Bounds from closed walks for the Hubbard model on the square bilayer at n = 1

Spin-½ electrons move on an infinite two-dimensional lattice with sites A and B in each cell. Each cell's bonds, with the far end's cell offset in brackets, are of two types:
  α: A–A(1,0), B–B(1,0), A–A(0,1), B–B(0,1), with t = 1
  β (between the layers): A–B, with t = 1.5
Each site has five bonds.

  H = −Σ_bonds t T_ij + Σ_sites U d_i,

with T_ij = Σ_σ (c†_iσ c_jσ + h.c.), n_i = n_i↑ + n_i↓ and d_i = n_i↑ n_i↓. Here U = 2. There is n = 1 electron per site, and e is the ground-state energy per site. What do closed walks prove about e and ⟨d⟩?

Bounds are rounded outwards (lower ones down, upper ones up). Gaps come from the printed bounds, as does the percentage after “at least”, which is rounded down.

The Langer–Mattis bound. The lattice is bipartite, so averaging over particle–hole conjugation makes every ⟨n_iσ⟩ = ½. Then b_iσ = (2n_i,−σ − 1)c_iσ has {b, b†} = 1 and ⟨{c, b†}⟩ = 0, so c and b obey Pauli's principle as two orbitals would. Since d = (c†b + b†c)/4 + n_σ/2, H is quadratic in them apart from U/4 per site, and a level ε of the hopping matrix gives the block [[ε, 0.25], [0.25, 0]] for each spin. Filling the negative levels gives
  e ≥ 0.5 − avg √(ε² + 0.25),
where avg is the mean over that matrix's spectrum. The Fermi sea in a staggered magnetic field ±Δ has ⟨d_i⟩ = ¼ − m_i², m_i being its staggered shift of ⟨n_i↑⟩. With |U|m² ≥ 2Δm − Δ²/|U|,
  e ≤ 0.5 + Δ²/2 − avg √(ε² + Δ²).

At wave vector k the levels solve ε² + (4 cos k₁ + 4 cos k₂)ε + 1.75 + 2 cos 2k₁ + 4 cos(k₁ + k₂) + 4 cos(k₁ − k₂) + 2 cos 2k₂ = 0. Let w count the walks of j steps to each site, weighted by the product of their t. Then Σw², averaged over the start, is M_2j = avg ε^2j.
  From A (and likewise B), by j:
    1: 1.5 on B; 1 on A(−1,0), A(0,−1), A(0,1), A(1,0). Σw² = 6.25.
    2: 6.25 on A; 3 on B(−1,0), B(0,−1), B(0,1), B(1,0); 2 on A(−1,−1), A(−1,1), A(1,−1), A(1,1); 1 on A(−2,0), A(0,−2), A(0,2), A(2,0). Σw² = 95.0625.
    3: 21.375 on B; 15.75 on 4 sites; 9 on 4 sites; 4.5 on 4 sites; 3 on 8 sites; 1 on 4 sites. Σw² ≈ 1930.1.
    4: 95.0625 on A; 67.5 on 4 sites; 51 on 4 sites; 29.5 on 4 sites; 18 on 8 sites; 6 on 8 sites; 4 on 8 sites; 1 on 4 sites. Σw² ≈ 44159.
Carried on to j = 6, this gives M_2 = 6.25, M_4 = 95.0625, M_6 ≈ 1930.1, M_8 ≈ 44159, M_10 ≈ 1075700 and M_12 ≈ 27245000. Numbers marked ≈ are rounded from exact fractions, which the later steps use.

In x = ε², the square root has negative even derivatives and positive odd ones. So Gauss's quadrature overestimates its mean, and Radau's, with an extra node at x = 0, underestimates it.
  One Gauss node, at M_2: e ≥ 0.5 − √(6.25 + 0.25) ≥ −2.0496.
  One Radau node, at M_4/M_2 = 15.21 with weight M_2²/M_4 = 625/1521, and Δ = 0.7: 0.5 + 0.245 − (896/1521) × 0.7 − (625/1521)√(15.21 + 0.49) gives e ≤ −1.2955.
More nodes are zeros of the orthogonal polynomials P_(j+1) = εP_j − a_j P_(j−1), with a_j = 6.25, 8.96, 6053/700, 284275/42371, ≈8.3618, ≈7.4158. An equation with ≈ has rounded coefficients, and the nodes solve the exact one. Each sum is of weight × square root, and its bound is certified from unrounded values.
  Gauss, to M_6: 112x² − 2672x + 6053 = 0 at 2.534628 and 21.322515; 0.802246 × 1.668720 + 0.197754 × 4.644622 ≈ 2.257217, so e ≥ −1.7573.
  Radau, to M_8, Δ = 0.49: x² − 30.566x + 156.09 ≈ 0 at 6.48068 and 24.08565; 0.38512 × 0.49000 + 0.48621 × 2.59245 + 0.12867 × 4.93211 ≈ 2.08380, so e ≤ −1.4637.
  Gauss, to M_10: x³ − 38.928x² + 355.58x − 451.91 ≈ 0 at 1.51124, 11.56903 and 25.84791; 0.65465 × 1.32712 + 0.25673 × 3.43788 + 0.08862 × 5.10861 ≈ 2.20413, so e ≥ −1.7042.
  Radau, to M_12, Δ = 0.4: x³ − 46.344x² + 582.25x − 1609.4 ≈ 0 at 3.841261, 15.539111 and 26.963560; 0.276985 × 0.400000 + 0.489338 × 2.000315 + 0.168975 × 3.962210 + 0.064702 × 5.208028 ≈ 2.096108, so e ≤ −1.5161.
Walks of 16 steps give −1.6848 ≤ e ≤ −1.5366, and of 24 steps give −1.6719 ≤ e ≤ −1.5527, and of 32 steps give −1.6686 ≤ e ≤ −1.5584, in <0.1 s. By Radau's rule the lower formula is at most −1.6659.

Anderson's bound instead spreads one cell of H − μN over equivalent terms of an operator h on the sites A01 A10 A11 B11 A12 A21, numbered from 1, and takes its lowest level over all particle numbers. Sites are named by position, so B10 is site B of cell (1,0). The best weights, at μ = 1, round to
  h = −4(T_13 + T_23 + T_35 + T_36)/4 − 1.5 T_34 + 4 d_3 − 2 n_3.
With 0, 1, 2, … electrons the lowest levels are about 0.00, −3.69, −6.099, −6.099, −6.099, −6.099, −6.099, −6.099, −6.099, −6.099, −6.099, −3.69, 0.00. The proved minimum gives e ≥ [−6.0991 + 1 × 2]/2 ≥ −2.0496.
Below, U varies, and the best bounds' gap is relative to |upper bound|.
U | Langer–Mattis | cluster | upper bound | gap
0.5 | −1.9557 | −2.3782 | −1.9207 | 1.8%
1 | −1.8496 | −2.2625 | −1.7985 | 2.8%
2 | −1.6686 | −2.0496 | −1.5584 | 7.1%
4 | −1.3920 | −1.6926 | −1.1440 | 22%
8 | −1.0320 | −1.1941 | −0.6983 | 48%
The cluster is better in no row. At large U the two formulas tend to −12.5/|U| and −6.25/|U|.

At U = 2, a Hartree–Fock state in a doubled cell (local spins up to 0.08, hardly any net spin) improves the upper bound to −1.5646, so at least 5% of the gap between the two 32-step bounds lies on the upper side. Thus −1.6686 ≤ e ≤ −1.5646. The lower bound comes from walks of 32 steps, by a separate certificate that is not shown. Since e is concave in U with slope ⟨d⟩, the chord to U = 8 gives ⟨d⟩ ≥ (−1.0320 + 1.5646)/6 ≥ 0.088, and that to U = 0 gives ⟨d⟩ ≤ (−1.5646 + 2.0741)/2 ≤ 0.255, no better than the obvious ¼. The bound −2.0741 at U = 0 is from the same Gauss rule. Uncertified, the 32-step lower bound's slope is 0.164, and the best trial state has 0.244.